A rational local energy for a Morse-like well

(a) A particle on the line has H = −d²/dx² + V with V = e^(−4x) + (1/2)e^(−3x) − 6e^(−2x) (ħ²/2m = 1). E₀ is its lowest energy. Bound E₀ by Barta's inequality, with a polynomial factor in the positive function, and by a trial state.
(b) As in (a), with V = e^(−4x) + (1/2)e^(−3x) − 10e^(−2x).
(c) As in (a), with V = e^(−4x) + (1/2)e^(−3x) − 16e^(−2x).

Bounds are rounded outwards (lower ones down, upper ones up). Gaps and percentages come from the rounded numbers as printed.

(a) Put y = e^(−x) > 0, so that y′ = −y and V = y⁴ + y³/2 − 6y².

If ψ > 0 and U = Hψ/ψ, the energy of any gψ is ∫ψ²(g′² + Ug²), so E₀ ≥ inf U.

Take ψ = φ = y² e^(−3y/2). Then
  ψ′/φ = 3y/2 − 2
  ψ″/φ = 9y²/4 − 15y/2 + 4
  U = y⁴ + y³/2 − 33y²/4 + 15y/2 − 4
  U + 19/4 = y⁴ + y³/2 − 33y²/4 + 15y/2 + 3/4 = y(y − 31/20)²(y + 18/5) + (203/400)(y − 6/5)² + 69y/1000 + 12/625 ≥ 0
so E₀ ≥ −19/4 = −4.75.

Take ψ = (1 + 2y)φ with φ = y² e^(−2y). Then
  ψ′/φ = 4y² − 4y − 2
  ψ″/φ = 8y³ − 24y² + 8y + 4
  U = (2y⁵ + 2y⁴ − 39y³/2 + 18y² − 8y − 4)/(1 + 2y)
  (2y + 1)(U + 4) = 2y⁵ + 2y⁴ − 39y³/2 + 18y² = y²(y − 3/2)²(2y + 8) ≥ 0
so E₀ ≥ −4.

Take ψ = (1 − 4y/3 + 19y²/6)φ with φ = y^(5/3) e^(−17y/6). It is positive, as 19y²/6 − 4y/3 + 1 = (19/6)(y − 4/19)² + 49/57. Then
  ψ′/φ = 323y³/36 − 277y²/18 + 115y/18 − 5/3
  ψ″/φ = 5491y⁴/216 − 3077y³/36 + 2683y²/36 − 1175y/54 + 25/9
  U = (19y⁶/6 + y⁵/4 − 9523y⁴/216 + 3383y³/36 − 2899y²/36 + 1175y/54 − 25/9)/(1 − 4y/3 + 19y²/6)
  (19y² − 8y + 6)(U + 33/10) = 19y⁶ + 3y⁵/2 − 9523y⁴/36 + 3383y³/6 − 6307y²/15 + 4687y/45 + 47/15 = y(y − 13/8)²[(y − 2/3)²(19y + 1063/12) + 305y/576 + 1187/432] + (283073/61440)(y − 4/5)² + 7917y/25600 + 5909/32000 ≥ 0
so E₀ ≥ −33/10 = −3.3.

Upper bound. The mean energy of any trial state is at least E₀. Take ψ = φ = y^(7/2) e^(−3y), so that ψ′/φ = 3y − 7/2. Averaging over the normalized φ², ⟨yⁿ⁺¹⟩/⟨yⁿ⟩ = (n + 7)/6, so ⟨y⟩ = 7/6, ⟨y²⟩ = 14/9, ⟨y³⟩ = 7/3 and ⟨y⁴⟩ = 35/9. Then
  kinetic = ⟨9y² − 21y + 49/4⟩ = 14 − 49/2 + 49/4 = 7/4
  potential = ⟨y⁴ + y³/2 − 6y²⟩ = 35/9 + 7/6 − 28/3 = −77/18
and E₀ ≤ 7/4 − 77/18 = −91/36 < −2.52.

So −3.30 ≤ E₀ ≤ −2.52, a gap of 30% of the binding energy. Numerically (uncertified) E₀ ≈ −2.628. On the same scale the lower bounds −4.75, −4.00 and −3.30 miss it by 81%, 52% and 26%, and the upper by 4.1%.

(b) Put y = e^(−x) > 0, so that y′ = −y and V = y⁴ + y³/2 − 10y².

Take ψ = φ = y⁴ e^(−2y). Then
  ψ′/φ = 2y − 4
  ψ″/φ = 4y² − 18y + 16
  U = y⁴ + y³/2 − 14y² + 18y − 16
  U + 16 = y⁴ + y³/2 − 14y² + 18y = y(y − 2)²(y + 9/2) ≥ 0
so E₀ ≥ −16.

Take ψ = (1 − 9y/5 + 7y²/5)φ with φ = y^(18/5) e^(−16y/5). It is positive, as 7y²/5 − 9y/5 + 1 = (7/5)(y − 9/14)² + 59/140. Then
  ψ′/φ = 112y³/25 − 68y²/5 + 287y/25 − 18/5
  ψ″/φ = 1792y⁴/125 − 9136y³/125 + 14112y²/125 − 8041y/125 + 324/25
  U = (7y⁶/5 − 11y⁵/10 − 7059y⁴/250 + 22897y³/250 − 15362y²/125 + 8041y/125 − 324/25)/(1 − 9y/5 + 7y²/5)
  (7y² − 9y + 5)(U + 41/3) = 7y⁶ − 11y⁵/2 − 7059y⁴/50 + 22897y³/50 − 38911y²/75 + 4966y/25 + 53/15 = y(y − 2)²[7y(y − 1)² + (73/2)(y − 4309/3650)² + 127819/365000] + (209/75)(y − 234/209)² + 629/15675 ≥ 0
so E₀ ≥ −41/3 > −13.67.

Upper bound. Take ψ = φ = y⁷ e^(−4y), so that ψ′/φ = 4y − 7. Averaging over the normalized φ², ⟨yⁿ⁺¹⟩/⟨yⁿ⟩ = (n + 14)/8, so ⟨y⟩ = 7/4, ⟨y²⟩ = 105/32, ⟨y³⟩ = 105/16 and ⟨y⁴⟩ = 1785/128. Then
  kinetic = ⟨16y² − 56y + 49⟩ = 105/2 − 98 + 49 = 7/2
  potential = ⟨y⁴ + y³/2 − 10y²⟩ = 1785/128 + 105/32 − 525/16 = −1995/128
and E₀ ≤ 7/2 − 1995/128 = −1547/128 < −12.08.

So −13.67 ≤ E₀ ≤ −12.08, a gap of 20% of the zero-point energy (7.86). Numerically (uncertified) E₀ ≈ −12.194. On the same scale the lower bounds −16.00 and −13.67 miss it by 48% and 19%, and the upper by 1.5%.

(c) Put y = e^(−x) > 0, so that y′ = −y and V = y⁴ + y³/2 − 16y².

Take ψ = φ = y^(13/2) e^(−5y/2). Then
  ψ′/φ = 5y/2 − 13/2
  ψ″/φ = 25y²/4 − 35y + 169/4
  U = y⁴ + y³/2 − 89y²/4 + 35y − 169/4
  U + 95/2 = y⁴ + y³/2 − 89y²/4 + 35y + 21/4 = (y − 21/8)²(y² + 23y/4 + 3/64) + (y − 35/16)² + 581/4096 ≥ 0
so E₀ ≥ −95/2 = −47.5.

Take ψ = (1 − 13y/10 + y²/2)φ with φ = y^(13/2) e^(−4y). It is positive, as y²/2 − 13y/10 + 1 = (1/2)(y − 13/10)² + 31/200. Then
  ψ′/φ = 2y³ − 189y²/20 + 55y/4 − 13/2
  ψ″/φ = 8y⁴ − 284y³/5 + 5413y²/40 − 1033y/8 + 169/4
  U = (y⁶/2 − 21y⁵/20 − 313y⁴/20 + 781y³/10 − 6053y²/40 + 1033y/8 − 169/4)/(1 − 13y/10 + y²/2)
  (5y² − 13y + 10)(U + 213/5) = 5y⁶ − 21y⁵/2 − 313y⁴/2 + 781y³ − 5201y²/4 + 14749y/20 + 7/2 = y(y − 11/4)²[(y − 5/3)²(5y + 77/3) + 8(y − 1399/768)² + 27917/221184] + (249/256)(y − 9/5)² + 161y/2560 + 2231/6400 ≥ 0
so E₀ ≥ −213/5 = −42.6.

Upper bound. Take ψ = φ = y¹² e^(−5y), so that ψ′/φ = 5y − 12. Averaging over the normalized φ², ⟨yⁿ⁺¹⟩/⟨yⁿ⟩ = (n + 24)/10, so ⟨y⟩ = 12/5, ⟨y²⟩ = 6, ⟨y³⟩ = 78/5 and ⟨y⁴⟩ = 1053/25. Then
  kinetic = ⟨25y² − 120y + 144⟩ = 150 − 288 + 144 = 6
  potential = ⟨y⁴ + y³/2 − 16y²⟩ = 1053/25 + 39/5 − 96 = −1152/25
and E₀ ≤ 6 − 1152/25 = −1002/25 = −40.08.

So −42.60 ≤ E₀ ≤ −40.08, a gap of 19% of the zero-point energy (13.5). Numerically (uncertified) E₀ ≈ −40.214. On the same scale the lower bounds −47.50 and −42.60 miss it by 54% and 18%, and the upper by 0.99%.